How much charge puts LiHe⁴⁺'s 3dδ level at −1.125?

An electron in ℝ³ has H = −½Δ − λ(3/r_A + 2/r_B) in atomic units, with A and B fixed 1 apart. 3dδ is the lowest level with axial angular momentum 2. We enclose the coupling λ at which its energy is −1.125.

Bounds are rounded outwards (lower ones down, upper ones up), and the denominator ⟨P·WP⟩ is rounded down. Gaps come from the printed bounds.

Put ξ = r_A+r_B, η = r_B−r_A and ψ = (x+iy)²e^(−0.75ξ)P(ξ,η), with AB along z. Times 2r_Ar_B, the equation becomes LP = λWP, with W = 5ξ + η ≥ 4 and
LP = −(ξ²−1)(P_ξξ − 1.5P_ξ) − 6ξ(P_ξ − 0.75P) − (1−η²)(P_ηη − 0.5625P) + 6ηP_η.
L is symmetric for the weight [(ξ²−1)(1−η²)]²e^(−1.5ξ), under which ξ and η are independent, with ⟨ξ⟩ = 145/39, ⟨ξ²⟩ = 619/39, ⟨ξ³⟩ = 9023/117, ⟨ξ⁴⟩ = 148199/351, ⟨η²⟩ = 1/7, ⟨η⁴⟩ = 1/21, ⟨η⁶⟩ = 5/231 and ⟨η⁸⟩ = 5/429.

λ is the lowest eigenvalue of this problem, and Temple's bound needs a floor ρ under the second. The values of 1/λ are the eigenvalues of the attraction relative to −½Δ + 1.125. For one charge Z they are (2/3)Z times 1/3 (once), 1/4, 1/5, …, from hydrogen's levels at m = 2. By Weyl's inequality, the sum's second is at most A's second plus B's first. So 1/λ₂ ≤ (2)(1/4) + (4/3)(1/3), and ρ = 18/17 will do. Adding the two top ones already gives λ ≥ 9/10.

L acts as
L(1) = 0.5625 + 4.5ξ − 0.5625η²,
L(η) = 6.5625η + 4.5ξη − 0.5625η³,
L(ξ) = −1.5 − 5.4375ξ + 6ξ² − 0.5625ξη²,
L(η²) = −2 + 14.5625η² + 4.5ξη² − 0.5625η⁴,
so P = 54 + ξ + 9η + 3η² has LP = 22.875 + 237.5625ξ + 59.0625η + 6ξ² + 40.5ξη + 13.3125η² + 12.9375ξη² − 5.0625η³ − 1.6875η⁴ and WP = 270ξ + 54η + 5ξ² + 46ξη + 9η² + 15ξη² + 3η³.
Then ⟨P·LP⟩/⟨P·WP⟩ ≈ 59601.97/64466.58, the mean, is between 0.92454 and 0.92455, so λ ≤ 0.92455. The residual f = LP − 0.92WP is
22.875 − 10.8375ξ + 9.3825η + 1.4ξ² − 1.82ξη + 5.0325η² − 0.8625ξη² − 7.8225η³ − 1.6875η⁴.
Averaged over η, f² is about 560.26 − 519.17ξ + 186.47ξ² − 30.690ξ³ + 1.9600ξ⁴, and its exact coefficients give ⟨f²⟩ ≤ 50.4. The variance is at most ⟨f²/W⟩/⟨P·WP⟩, and W ≥ 4 puts that under 50.4/(4×64466.58) ≤ 0.000196. Temple's bound, mean − variance/(ρ − mean), is λ ≥ 0.92454 − 0.000196/(18/17 − 0.92455) ≥ 0.9230.

Goerisch's device recovers what W ≥ 4 wastes: for any polynomial w, ⟨f²/W⟩ ≤ 2⟨fw⟩ − ⟨Ww²⟩ + ⟨(f−Ww)²⟩/4. From 12.6 at w = 0, the best w of degrees (0,1) in ξ and η gives 6.65 (λ ≥ 0.92377), (1,2) gives 5.12 (λ ≥ 0.92394), (1,4) gives 5.05 (λ ≥ 0.92395), (2,6) gives 3.11 (λ ≥ 0.92418) and (4,8) gives 2.49 (λ ≥ 0.92425).

At w = 0, dropping any term but the 54 from 54 + ξ + 9η + 3η² leaves [0.911, 0.926] without 9η, [0.9218, 0.9248] without ξ and [0.9217, 0.9246] without 3η².

Lehmann's method maximizes Temple's bound over all P of given degrees in ξ and η, still with ρ = 18/17. The small w has the same degrees as P, and the large w, which the gap refers to, one more in ξ and two more in η. Each row raises whichever degree turns out to help more.
degrees | λ ≥ (small w) | λ ≥ (large w) | λ ≤ | gap/λ | time
(0,0) | 0.9098 | 0.9211 | 0.9260 | 0.53% | 2 ms
(0,1) | 0.9208 | 0.9233 | 0.9249 | 0.17% | 3 ms
(1,1) | 0.92293 | 0.92406 | 0.92460 | 0.058% | 6 ms
(1,2) | 0.92412 | 0.92434 | 0.92454 | 0.022% | 10 ms
(2,2) | 0.924418 | 0.924470 | 0.924521 | 0.0055% | 20 ms
(3,2) | 0.924482 | 0.924502 | 0.924519 | 0.0018% | 40 ms
(4,2) | 0.9244997 | 0.9245107 | 0.9245177 | 0.00076% | 60 ms
(5,2) | 0.9245047 | 0.9245135 | 0.9245176 | 0.00044% | 90 ms
(5,3) | 0.9245146 | 0.9245157 | 0.9245174 | 0.00018% | 0.2 s

By scaling, charges 3 and 2 at the distance λ have the energy (−1.125)/λ². By the virial theorem, distance times energy falls as they part, so LiHe⁴⁺ at 1 has 3dδ below (−1.125)/0.924518 ≤ −1.216.